Necessary and sufficient conditions for the well e^(−√r) to bind

In the continuum in three dimensions, H = −∇² − g v(r) (ħ = 1, mass ½), with v(r) = e^(−√r). For angular momenta ℓ = 0, 1, 3, 4, 5, 6 and 10, bound the coupling at which the first bound state appears.

Bounds and their coefficients are rounded outwards (lower bounds down, sufficient couplings up). The table of lower bounds and the errors come from the printed numbers.

With t = ln r and λ = ℓ + ½, a sector binds exactly when some w(t), which stands for √r times the radial function, has ∫(w′² + λ²w²) dt < g∫q w² dt, where q = r²v. Hölder's inequality and the sharp Sobolev inequality on the line then require g^p I(p) ≥ C(2λ)^(2p−1), with I(p) = ∫q^p dt and C = p^p Γ(p)²/((p − 1)^(p−1) Γ(2p)) (Glaser–Martin–Grosse–Thirring). p = 1 is Bargmann's condition.

I(1) = ∫ r e^(−√r) dr = 12, so g ≥ λ/6
I(5/4) = ∫ r^(3/2) e^(−5√r/4) dr = 15.72864, so g ≥ 0.28445λ^(6/5)
I(3/2) = ∫ r²e^(−3√r/2) dr = 5120/243 ≈ 21.0700, so g ≥ 0.33476λ^(4/3)
I(2) = ∫ r³e^(−2√r) dr = 315/8 = 39.375, so g ≥ 0.36803λ^(3/2)
I(3) = ∫ r⁵e^(−3√r) dr = 985600/6561 ≈ 150.221, so g ≥ 0.36324λ^(5/3)
I(4) = ∫ r⁷e^(−4√r) dr = 638512875/1048576 ≈ 608.933, so g ≥ 0.34541λ^(7/4)
I(6) = ∫ r¹¹e^(−6√r) dr = 2505147019375/229582512 ≈ 10911.8, so g ≥ 0.31679λ^(11/6)
p → ∞ is Hardy's bound. q peaks at r ≈ 16.0, where dq/dr = (2r − r^(3/2)/2)e^(−√r) vanishes, and q ≤ 4.6889 gives g ≥ 0.21326λ².

The resulting lower bounds on g are:
ℓ | p = 1 | 5/4 | 3/2 | 2 | 3 | 4 | 6 | ∞
0 | 0.0833 | 0.123 | 0.1328 | 0.1301 | 0.114 | 0.102 | 0.0888 | 0.0533
1 | 0.250 | 0.462 | 0.574 | 0.676 | 0.7139 | 0.702 | 0.666 | 0.479
3 | 0.583 | 1.27 | 1.77 | 2.40 | 2.93 | 3.093 | 3.1494 | 2.61
4 | 0.750 | 1.72 | 2.48 | 3.51 | 4.45 | 4.80 | 4.992 | 4.31
5 | 0.916 | 2.20 | 3.25 | 4.74 | 6.22 | 6.82 | 7.212 | 6.45
6 | 1.08 | 2.68 | 4.06 | 6.09 | 8.22 | 9.13 | 9.79 | 9.01
10 | 1.75 | 4.78 | 7.69 | 12.5 | 18.2 | 21.1 | 23.6 | 23.5

As v never rises, the s wave also needs √g ∫√v dr ≥ π/2 (Calogero–Cohn), and ∫√v dr = 8 gives g ≥ 0.038. Martin's s-wave condition is g² ∫v dr ∫r²v dr ≥ 1. Here ∫v dr = 2 and ∫r²v dr = 240, so g ≥ 0.045.

Any trial w gives a sufficient coupling, the left side's integral over the right's. Calogero's has a kink at r = R, and the Sobolev optimizers are smooth.
ℓ = 0: √min(r/R, R/r) with R = 15 gives 1/6.1657, or 0.163. √sech(ln(r/14)) gives (3π/8)/8.75453, or 0.13458.
ℓ = 1: min(r/R, R/r)^(3/2) with R = 16 gives 3/2.8547, or 1.051. sech²(3 ln(r/15)/4) gives (24/5)/6.70868, or 0.71550.
ℓ = 3: min(r/R, R/r)^(7/2) with R = 16 gives 7/1.3138, or 5.33. sech⁵(7 ln(r/15)/10) gives (512/33)/4.92088, or 3.1530.
ℓ = 4: min(r/R, R/r)^(9/2) with R = 16 gives 9/1.0295, or 8.75. sech⁵(9 ln(r/16)/10) gives (1536/77)/3.97147, or 5.023.
ℓ = 5: min(r/R, R/r)^(11/2) with R = 16 gives 11/0.84562, or 13.01. sech⁸(11 ln(r/16)/16) gives (32768/1105)/4.06380, or 7.2972.
ℓ = 6: min(r/R, R/r)^(13/2) with R = 16 gives 13/0.71715, or 18.2. sech⁸(13 ln(r/16)/16) gives (32768/935)/3.50066, or 10.0113.
ℓ = 10: min(r/R, R/r)^(21/2) with R = 16 gives 21/0.44555, or 47.2. sech⁸(21 ln(r/16)/16) gives (688128/12155)/2.23117, or 25.38.

A validated node count gives the true thresholds, and relative errors are measured from the middle of its interval. The table has them for the better upper bound and for the best finite p above. Its last columns share out the latter's loss, unless that is negligible, between the two inequalities, in the true state (uncertified).
ℓ | between | upper bound's error | p | its error | Hölder's share | Sobolev's
0 | 0.133985 and 0.133986 | 0.44% | 3/2 | 0.88% | 67% | 33%
1 | 0.715081 and 0.715082 | 0.059% | 3 | 0.17% | 78% | 22%
3 | 3.15135 and 3.15136 | 0.052% | 6 | 0.062% | 66% | 34%
4 | 5.0087 and 5.0088 | 0.28% | 6 | 0.33% | 55% | 45%
5 | 7.29249 and 7.29250 | 0.065% | 6 | 1.1% | 53% | 47%
6 | 10.00275 and 10.00276 | 0.085% | 6 | 2.1% | 52% | 48%
10 | 25.108 and 25.109 | 1.1% | 6 | 6.0% | 52% | 48%